The vorticity at which a superconducting ring nucleates in a non-uniform field

The linearized Ginzburg–Landau operator H = (−i∇ − A)² acts on the continuum ring 2/3 < r < 1, with ∂ψ/∂r = 0 at r = 2/3 and ∂ψ/∂r = 0 at r = 1. The field is B = 6 − 16r², in the hole too, plus a line of 2/3 flux quanta at the centre, so A_φ = (2/3)/r + 3r − 4r³. Which angular factor e^(imφ) has the lowest level E, and what is E?

Bounds, including those on the potential, are rounded outwards (lower ones down, upper ones up). Gaps come from the printed numbers.

The enclosed flux is Φ = 2/3 + 3r² − 4r⁴ quanta, and sector m has the potential (m − Φ)²/r². Since −1/3 ≤ Φ ≤ 98/81, any m < −1 or m > 2 has a higher potential everywhere than the nearer of those two, and can't be lowest. Put r = 2/3 + (1/3)x and call the radial function f(x). For f > 0 obeying the boundary conditions, a sector's lowest level lies within the range of Hf/f (Barta). When its numerator and denominator are expanded in x^j(1 − x)^(n − j), with n the larger degree, Hf/f is a weighted mean of the ratios of their coefficients. Numerical solutions suggest separating the sectors at 0.8.

The potential alone exceeds 1.3 for m = 2.

m = 1: Hf = [−(26244 + 26244x + 6561x²)f″ − (13122 + 6561x)f′ + (289 − 680x − 1946x² + 1672x³ + 5905x⁴ + 4576x⁵ + 1576x⁶ + 256x⁷ + 16x⁸)f]/(2916 + 2916x + 729x²), with f′(1) = 0 and f′(0) = 0.
  f = 64 − x² − 2x³ + 2x⁴, f′ = −2x − 6x² + 8x³,
  Hf/f = (70984 + 350140x − 334785x² − 509624x³ + 171852x⁴ + 293724x⁵ + 87723x⁶ + 3342x⁷ + 2106x⁸ + 5744x⁹ + 2624x¹⁰ + 480x¹¹ + 32x¹²)/(186624 + 186624x + 43740x² − 8748x³ − 729x⁴ + 4374x⁵ + 1458x⁶).
The ratios are 70984/186624 ≈ 0.38, 1201948/2426112 ≈ 0.50, 8201699/14413788 ≈ 0.57, 31016706/51750252 ≈ 0.60, 73430091/125060679 ≈ 0.59, 114913404/214324542 ≈ 0.54, 121196277/267123096 ≈ 0.45, 85727160/244006506 ≈ 0.35, 39810447/162171882 ≈ 0.25, 12113064/76505634 ≈ 0.16, 2892672/24328188 ≈ 0.12, 774198/4684554 ≈ 0.17, 144342/413343 ≈ 0.35, all below 0.8.

m = −1: Hf = [−(26244 + 26244x + 6561x²)f″ − (13122 + 6561x)f′ + (32041 − 7160x − 24302x² − 8696x³ + 4609x⁴ + 4576x⁵ + 1576x⁶ + 256x⁷ + 16x⁸)f]/(2916 + 2916x + 729x²).
  f = 6 + 3x² − 2x³, f′ = 6x − 6x²,
  Hf/f = (34782 + 35772x + 265239x² − 19640x³ − 30932x⁴ + 49972x⁵ + 40675x⁶ + 6046x⁷ − 4328x⁸ − 2384x⁹ − 464x¹⁰ − 32x¹¹)/(17496 + 17496x + 13122x² + 2916x³ − 3645x⁴ − 1458x⁵).
The ratios are 34782/17496 ≈ 1.99, 418374/209952 ≈ 1.99, 2535969/1150362 ≈ 2.20, 9716281/3795174 ≈ 2.56, 25131252/8365275 ≈ 3.00, 45145008/12914235 ≈ 3.50, 57095037/14223519 ≈ 4.01, 50911875/11155887 ≈ 4.56, 31555332/6095169 ≈ 5.18, 13049100/2205225 ≈ 5.92, 3263004/474579 ≈ 6.88, 374706/45927 ≈ 8.16, all above 0.8.

m = 0: Hf = [−(26244 + 26244x + 6561x²)f″ − (13122 + 6561x)f′ + (9604 − 3920x − 13124x² − 3512x³ + 5257x⁴ + 4576x⁵ + 1576x⁶ + 256x⁷ + 16x⁸)f]/(2916 + 2916x + 729x²).
  f = 29 + 4x² − 4x³ + x⁴, f′ = 8x − 12x² + 4x³,
  Hf/f = (68564 + 201248x + 25236x² − 287164x³ + 20265x⁴ + 167232x⁵ + 67656x⁶ + 1188x⁷ − 6279x⁸ − 704x⁹ + 616x¹⁰ + 192x¹¹ + 16x¹²)/(84564 + 84564x + 32805x² − 5832x⁴ + 729x⁶).
The ratios are 68564/84564 ≈ 0.81, 1024016/1099332 ≈ 0.93, 6764188/6544233 ≈ 1.03, 26117916/23583150 ≈ 1.11, 65716509/57282633 ≈ 1.15, 113734296/98770752 ≈ 1.15, 139313196/123932187 ≈ 1.12, 122509908/113987898 ≈ 1.07, 77754087/76257045 ≈ 1.02, 35523684/36181728 ≈ 0.98, 11458422/11556108 ≈ 0.99, 2423196/2230740 ≈ 1.09, 258066/196830 ≈ 1.31, all above 0.8.

So the ground state has m = 1. Polynomials fitted to flatten Hf/f about the numerical energies, checked exactly, for it and for m = 0, which lies about 0.699 higher:
degree | E ≥ | E ≤ | m = 0 level ≥ | ≤ | E's gap/splitting | seconds
3 | 0.07 | 1.06 | 0.7 | 1.8 | 1.4 | 0.02
4 | 0.25 | 0.50 | 0.96 | 1.19 | 0.36 | 0.02
6 | 0.3688 | 0.3705 | 1.06848 | 1.06915 | 0.0024 | 0.03
8 | 0.369573 | 0.369637 | 1.068811 | 1.068825 | 9.2e-5 | 0.03
11 | 0.369604248 | 0.369604337 | 1.068817830 | 1.068817921 | 1.3e-7 | 0.06

The candidate sectors' lowest levels are about 4.604 (m = −1), 1.069 (m = 0), 0.370 (m = 1) and 2.568 (m = 2). The commutator bound H ≥ −B would claim 10/9, which is false here: it omits a boundary term.

The lowest sector as B is scaled, with the flux line fixed:
factor | m | lower | upper
0.3 | 1 | 0.1653 | 0.1654
0.55 | 1 | 0.2066 | 0.2067
0.85 | 1 | 0.3026 | 0.3027
1 | 1 | 0.3696 | 0.3697
1.1 | 1 | 0.4212 | 0.4213